Temple's bound with a proved gap for a 12-site piece of the triangular lattice in the Hubbard model

The sites, with one orbital each, lie on a triangular grid:

 1   2   3   4
   5   6       7
 8   9  10  11
              12

The 18 nearest-neighbour bonds are 1–2–3–4, 5–6, 8–9–10–11–12, 1–5, 2–5, 2–6, 3–6, 4–7, 5–8, 5–9, 6–9, 6–10 and 7–11. The Hamiltonian is H = −t Σ hᵢⱼ + Σ εᵢnᵢ + U Σ nᵢ↑nᵢ↓, where hᵢⱼ = Σσ (c†ᵢσ cⱼσ + h.c.) hops along a bond. Here t = −1 and U = 1, so energies are in units of |t|. The site energy εᵢ is −1 on site 12, and 0 elsewhere.

With five electrons and total spin 1/2, this finite lattice model has 8,580 multiplets, with energies E₀ ≤ E₁ ≤ …. We bound E₀ from both sides, using only products of the Hamiltonian with vectors.

Bounds are rounded outwards: lower ones (including Temple's ρ) down, and upper ones (the mean energies) up. Differences and percentages come from the printed numbers.

Temple's inequality says that a state with mean energy m and variance σ² gives E₀ ≥ m − σ²/(ρ − m), provided that m < ρ ≤ E₁. It follows from ⟨(H − E₀)(H − ρ)⟩ ≥ 0. A Ritz value for E₁ is an upper bound, so it can't serve as ρ. But the repulsion is positive, so no level Eⱼ falls as U grows, and at U = 0 all are known. The one-electron levels are −2.3186, −1.8729, −1.6869, −1.5488, −1.1450, −0.7749, −0.3600, 0.7073, 0.8497, 1.6338, 1.8294 and 3.6868. Listing their occupations from the lowest up, the free doublets begin:

level | occupations | energy
E₀ | 221 | −10.0699
E₁ | 2201 | −9.9318
E₂ | 212 | −9.8839
E₃–E₄ | 2111 | −9.7458
E₅ | 2102 | −9.6077
E₆ | 2021 | −9.5598
E₇ | 22001 | −9.5280
E₈ | 122 | −9.4382
E₉ | 2012 | −9.4217
E₁₀–E₁₁ | 21101 | −9.3420

The free E₁ gives ρ = −9.932, but at U = 1 the best trial state has m = −9.624736, which is above it. So start from E₁₀ ≥ −9.343 and raise U in steps, with the start and the steps planned from the numerical low spectrum up to the final U. Eⱼ ≥ x means that at most j levels lie below x, so finding i of them in a window under x leaves at most j − i below the window, there and at all larger U. Residuals verify each value to 10⁻⁴ (0.3 s in all, without the planning).

U | known | eigenvalues found below that | conclusion
0.1 | E₁₀ ≥ −9.343 | −9.3660, −9.3781 | E₈ ≥ −9.379
0.2 | E₈ ≥ −9.379 | −9.4025, −9.4502, −9.4799 | E₅ ≥ −9.480
0.5 | E₅ ≥ −9.480 | −9.4977 | E₄ ≥ −9.498
0.6 | E₄ ≥ −9.498 | −9.5035 | E₃ ≥ −9.504
0.7 | E₃ ≥ −9.504 | −9.5158, −9.5620 | E₁ ≥ −9.563

So ρ = −9.563 is valid at U = 1, whereas such a chain from E₇ or E₈ is estimated to end near −9.68 or −9.66. The trial states are Lanczos vectors grown from the free ground doublet, which has Σ⟨nᵢ↑nᵢ↓⟩ = 0.0091 + 0.0017 + 0.0497 + 0.0111 + 0.0686 + 0.1296 + 0.0161 + 0.0177 + 0.0095 + 0.0327 + 0.1187 + 0.0927 = 0.5572, and so m ≈ −10.0699 + 1×0.5572. The tridiagonal matrix begins with −9.51, −4.05, −3.02, −1.35, 1.45 on its diagonal and 0.62, 2.89, 3.66, 4.26 beside it. Lehmann's bound is Temple's for the vector of the same Krylov space that makes it highest. Widths are shares of the 0.113 that m gains in all.

Lanczos steps | m ≥ E₀ | σ² | ρ − m | Temple | width | Lehmann | width
0 | −9.512 | 0.389 | −0.051 | no bound | – | no bound | –
1 | −9.5829 | 0.105 | 0.0199 | −14.9 | 4705% | −14.2 | 4086%
2 | −9.6033 | 0.0533 | 0.0403 | −10.93 | 1174% | −10.48 | 776%
3 | −9.6127 | 0.0301 | 0.0497 | −10.22 | 537% | −9.95 | 298%
4 | −9.6165 | 0.0188 | 0.0535 | −9.97 | 313% | −9.79 | 154%
6 | −9.6214 | 0.00657 | 0.0584 | −9.74 | 105% | −9.669 | 42%
8 | −9.6231 | 0.00312 | 0.0601 | −9.676 | 47% | −9.641 | 16%
10 | −9.6239 | 0.001587 | 0.0609 | −9.650 | 23% | −9.6316 | 6.8%
12 | −9.6243 | 0.000712 | 0.0613 | −9.636 | 10% | −9.6279 | 3.2%
15 | −9.62459 | 0.000355 | 0.06159 | −9.6304 | 5.1% | −9.6260 | 1.2%
20 | −9.624716 | 0.0000363 | 0.061716 | −9.62531 | 0.53% | −9.62491 | 0.17%
25 | −9.624736 | 0.000014 | 0.061736 | −9.62497 | 0.21% | −9.624778 | 0.037%

Taking E₀ ≈ −9.624736, after six steps the upper bound is off by 0.0033 and Temple's by 0.12. The inequality allows the admixed states to sit at ρ, 0.0617 above E₀, while their typical excitation energy σ²/(m − E₀) is 0.00657/0.0033 ≈ 2.0. The numerical E₁ ≈ −9.435 in place of ρ would narrow Temple's last bracket by a factor of 3.07. Temple's last bound is −9.62497, and Lehmann's best gives −9.624778 ≤ E₀ ≤ −9.624736. This doublet is nondegenerate, with the next at least 0.061736 higher.